The order of the low levels of BeLiH⁶⁺ (line with spacings R and 3R/2, R = 1 bohr)

Two electrons move in the continuum around fixed nuclei: Be, H and Li lie on a line in that order, with spacings R and 3R/2, where R = 1. In atomic units Ĥ = h₁ + h₂ + 1/r₁₂, with h = −∇²/2 − 4/r_Be − 1/r_H − 3/r_Li. Energies omit the nuclear repulsion, 4/1 + 3/1.5 + 12/2.5 = 10.8. The point group is C∞v, of whose rotations about the z axis only multiples of 45° are used to sort the states. Levels are numbered 1¹Σ⁺, 2¹Σ⁺, … in each sector. How much of their order can be proved?

Bounds are rounded outwards (lower ones down, upper ones up). Gaps come from the printed numbers.

The states of h below −2.09 are counted by the eigenvalues above 1 of its Birman–Schwinger kernel. Expanding that in 1518 Sturmians, with a bound on the rest, shows that eigenvalue number 18 is at most 0.964, so there are only 17: 7×σ + 4×π + δ. Gaussian orbitals |i⟩ approximate those, and 6×σ + 3×π + δ more allow for correlation. Bounds on their residuals prove h ≥ Σ eᵢ|i⟩⟨i| − 2.09(1 − P), where P projects on all 31. These are the main ones used below, with their radius about the centre of charge, their mean inverse distance from each kind of centre (which shows where they sit) and their e:

orbital | √⟨r²⟩ | ⟨1/r_Be⟩ | ⟨1/r_H⟩ | ⟨1/r_Li⟩ | e
1σ | 1.12 | 3.98 | 1.03 | 0.41 | −10.223
2σ | 1.48 | 0.42 | 0.72 | 2.91 | −6.820
3σ | 0.959 | 1.09 | 1.73 | 0.79 | −5.109
1π | 1.43 | 1.02 | 0.87 | 0.46 | −4.024
4σ | 2.0 | 1.06 | 0.64 | 0.35 | −3.536
2π | 1.8 | 0.57 | 0.65 | 0.78 | −3.181
5σ | 1.6 | 0.81 | 0.86 | 0.89 | −2.937
6σ | 2.3 | 0.45 | 0.57 | 0.73 | −2.813

Without repulsion a configuration has its bare energy, the sum of its e. A state with an electron outside P is only known to lie above −10.223 − 2.09 = −12.313, a ceiling on every bound from these orbitals. Bazley's projection restores part of the repulsion: by Cauchy–Schwarz, 1/r₁₂ is at least the operator that is (Q r₁₂ Q)⁻¹ on a set Q of configurations and 0 elsewhere, so that replacement lowers every level. Here Q holds all 961 products, and the true Ĥ in the same space gives upper bounds (24 s). Each gap is relative to the level's distance below the one-electron ion at −10.222.

level | leading configuration (uncertified) | its bare energy | lower | upper | gap
1¹Σ⁺ | (1σ)² 98% | −10.223 − 10.223 = −20.446 | −18.327 | −18.103 | 2.8%
1³Σ⁺ | 1σ 2σ over 99% | −10.223 − 6.820 = −17.043 | −16.622 | −16.615 | 0.11%
2¹Σ⁺ | 1σ 2σ over 99% | −10.223 − 6.820 = −17.043 | −16.620 | −16.612 | 0.13%
2³Σ⁺ | 1σ 3σ 98% | −10.223 − 5.109 = −15.332 | −14.481 | −14.466 | 0.35%
3¹Σ⁺ | 1σ 3σ 95% | −10.223 − 5.109 = −15.332 | −14.354 | −14.303 | 1.2%
1³Π | 1σ 1π 89% | −10.223 − 4.024 = −14.247 | −13.427 | −13.413 | 0.44%
1¹Π | 1σ 1π 82% | −10.223 − 4.024 = −14.247 | −13.377 | −13.354 | 0.73%
3³Σ⁺ | 1σ 4σ 94% | −10.223 − 3.536 = −13.759 | −12.975 | −12.940 | 1.3%
4¹Σ⁺ | 1σ 4σ 79% | −10.223 − 3.536 = −13.759 | −12.904 | −12.834 | 2.7%
2³Π | 1σ 2π 88% | −10.223 − 3.181 = −13.404 | −12.859 | −12.836 | 0.88%
2¹Π | 1σ 2π 79% | −10.223 − 3.181 = −13.404 | −12.819 | −12.781 | 1.5%
4³Σ⁺ | 1σ 6σ 81% | −10.223 − 2.813 = −13.036 | −12.655 | −12.641 | 0.58%
5¹Σ⁺ | 1σ 6σ 65% | −10.223 − 2.813 = −13.036 | −12.643 | −12.613 | 1.3%
5³Σ⁺ | 1σ 5σ 88% | −10.223 − 2.937 = −13.160 | −12.506 | −12.463 | 1.9%

The same calculation puts every other level at −12.426 or above, so exactly 5·1 + 2·2 + 5·3 + 2·6 = 36 states lie lower, counting each level's spin and spatial degeneracy. The proved order is 1¹Σ⁺ < {1³Σ⁺, 2¹Σ⁺} < 2³Σ⁺ < 3¹Σ⁺ < 1³Π < 1¹Π < 3³Σ⁺ < {4¹Σ⁺, 2³Π} < 2¹Π < {4³Σ⁺, 5¹Σ⁺} < 5³Σ⁺, with overlapping enclosures in braces. Repulsion puts 5¹Σ⁺ below 5³Σ⁺, although 1σ 6σ starts 0.124 above 1σ 5σ.

Separate Temple–Lehmann bounds with correlated Gaussians narrow 1¹Σ⁺ to [−18.1181207, −18.1181033], 1³Σ⁺ to [−16.6159431, −16.6159070], 2¹Σ⁺ to [−16.61339, −16.61324] and 1³Π to [−13.41863, −13.41590]. That sharpens the order to 1¹Σ⁺ < 1³Σ⁺ < 2¹Σ⁺ < 2³Σ⁺ < 3¹Σ⁺ < 1³Π < 1¹Π < 3³Σ⁺ < {4¹Σ⁺, 2³Π} < 2¹Π < {4³Σ⁺, 5¹Σ⁺} < 5³Σ⁺.

Where one configuration makes up at least half of both a triplet and a singlet of the same symmetry, the best of these enclosures test Hund's rule. The means are those of the pure configuration in each spin:

configuration | levels | ⟨r₁₂⟩ | ⟨1/r₁₂⟩ | singlet − triplet | lower level
1σ 2σ | 1³Σ⁺, 2¹Σ⁺ | 2.46, 2.45 | 0.425, 0.428 | [0.0025170, 0.0027031] | triplet
1σ 3σ | 2³Σ⁺, 3¹Σ⁺ | 1.33, 1.26 | 0.897, 1.10 | [0.112, 0.178] | triplet
1σ 1π | 1³Π, 1¹Π | 1.32, 1.25 | 0.919, 1.06 | [0.03890, 0.06463] | triplet
1σ 4σ | 3³Σ⁺, 4¹Σ⁺ | 1.40, 1.36 | 0.856, 1.03 | [0.036, 0.141] | triplet
1σ 2π | 2³Π, 2¹Π | 2.25, 2.24 | 0.547, 0.586 | [0.017, 0.078] | triplet
1σ 6σ | 4³Σ⁺, 5¹Σ⁺ | 2.77, 2.76 | 0.422, 0.445 | [−0.002, 0.042] | undecided